Nine impenetrable particles of unequal masses

Point particles of masses 1, 2, 1, 6, 2, 2, 6, 2 and 1 keep that order in a hard box of length 1. H = −Σ(1/mᵢ)∂ᵢ², and ψ vanishes at every contact, so this is a billiard in a 9-simplex. Bound its ground energy E, in units of π².

Bounds are rounded outwards (lower ones down, upper ones up). Percentages come from the printed bounds.

Equal masses m are free fermions with E = 285/m, and adding mass lowers E, so 95/2 ≤ E ≤ 285.

Let s₀, …, s₉ be the gaps. Their product φ is positive, and its local energy Hφ/φ, whose minimum is a lower bound (Barta), is 2/(s₀s₁) + 1/(s₁s₂) + 2/(s₂s₃) + 1/(3s₃s₄) + 1/(s₄s₅) + 1/(s₅s₆) + 1/(3s₆s₇) + 1/(s₇s₈) + 2/(s₈s₉). Apply AM–GM with the weights (8, 3, 7, 2, 5, 5, 2, 4, 8)/44. The resulting monomial is least at s = (8, 11, 10, 9, 7, 10, 7, 6, 12, 8)/88, so π²E ≥ 8×44³/(6⁹·7²¹·8³⁶·9⁹·10³⁰·11¹¹·12¹⁶)^(1/44), or E ≥ 101.8.

Dropping the kinetic energy of every (k + 1)-th particle turns it into a wall that may stand anywhere. A block between walls costs e/length², and by Hölder the blocks together cost at least (Σ∛e)³. Unequal blocks are triangles and tetrahedra, certified by finite elements. Their e and all cube roots are rounded down.

k | frozen particles | blocks' masses and e | cost
1 | 1, 3, 5, 7, 9 | (2) 1/2; (6) 1/6; (2) 1/2; (2) 1/2 | (0.793 + 0.550 + 0.793 + 0.793)³ ≥ 25.12
1 | 2, 4, 6, 8 | (1) 1; (1) 1; (2) 1/2; (6) 1/6; (1) 1 | (1 + 1 + 0.793 + 0.550 + 1)³ ≥ 81.91
2 | 1, 4, 7 | (2, 1) 3.643; (2, 2) 5/2; (2, 1) 3.643 | (1.538 + 1.357 + 1.538)³ ≥ 87.11
2 | 2, 5, 8 | (1) 1; (1, 6) 2.475; (2, 6) 1.555; (1) 1 | (1 + 1.352 + 1.158 + 1)³ ≥ 91.73
2 | 3, 6, 9 | (1, 2) 3.643; (6, 2) 1.555; (6, 2) 1.555 | (1.538 + 1.158 + 1.158)³ ≥ 57.24
3 | 1, 5, 9 | (2, 1, 6) 6.729; (2, 6, 2) 5.418 | (1.887 + 1.756)³ ≥ 48.34
3 | 2, 6 | (1) 1; (1, 6, 2) 7.398; (6, 2, 1) 6.832 | (1 + 1.948 + 1.897)³ ≥ 113.7
3 | 3, 7 | (1, 2) 3.643; (6, 2, 2) 5.063; (2, 1) 3.643 | (1.538 + 1.717 + 1.538)³ ≥ 110.1
3 | 4, 8 | (1, 2, 1) 11.72; (2, 2, 6) 5.063; (1) 1 | (2.271 + 1.717 + 1)³ ≥ 124.1

Each particle moves in k of its k + 1 rows, so E ≥ 25.12 + 81.91 ≥ 107.0, E ≥ (87.11 + 91.73 + 57.24)/2 ≥ 118.0 and E ≥ (48.34 + 113.7 + 110.1 + 124.1)/3 ≥ 132.0. From above, try Πsᵃ, with a power a for each gap.

gap | adjacent Σ1/m | a | Σ(1/m)/(2a − 1) | mean s
s₀ | 1 | 3/2 | 1/2 | 4/40 = 0.100
s₁ | 1 + 1/2 = 3/2 | 7/4 | 3/5 | 4.5/40 = 0.113
s₂ | 1/2 + 1 = 3/2 | 7/4 | 3/5 | 4.5/40 = 0.113
s₃ | 1 + 1/6 = 7/6 | 3/2 | 7/12 | 4/40 = 0.100
s₄ | 1/6 + 1/2 = 2/3 | 5/4 | 4/9 | 3.5/40 = 0.088
s₅ | 1/2 + 1/2 = 1 | 3/2 | 1/2 | 4/40 = 0.100
s₆ | 1/2 + 1/6 = 2/3 | 5/4 | 4/9 | 3.5/40 = 0.088
s₇ | 1/6 + 1/2 = 2/3 | 5/4 | 4/9 | 3.5/40 = 0.088
s₈ | 1/2 + 1 = 3/2 | 7/4 | 3/5 | 4.5/40 = 0.113
s₉ | 1 | 3/2 | 1/2 | 4/40 = 0.100

With Σ(2a + 1) = 40 and the fourth column's sum, Dirichlet's integral gives π²E ≤ 39×38×(313/60)/4. A polynomial factor improves on it:

degree | terms | E ≤ | excess over 132.0 | time
0 | 1 | 195.9 | 48% | 7 ms
1 | 10 | 195.7 | 48% | 8 ms
2 | 55 | 178.7 | 35% | 10 ms
3 | 220 | 175.2 | 33% | 90 ms

So 132.0 ≤ E ≤ 175.2, where the lower bound is that of k = 3. The last trial state has the mean gaps (0.098, 0.114, 0.114, 0.104, 0.087, 0.099, 0.087, 0.087, 0.113, 0.098), which as rounded add up to 1.001.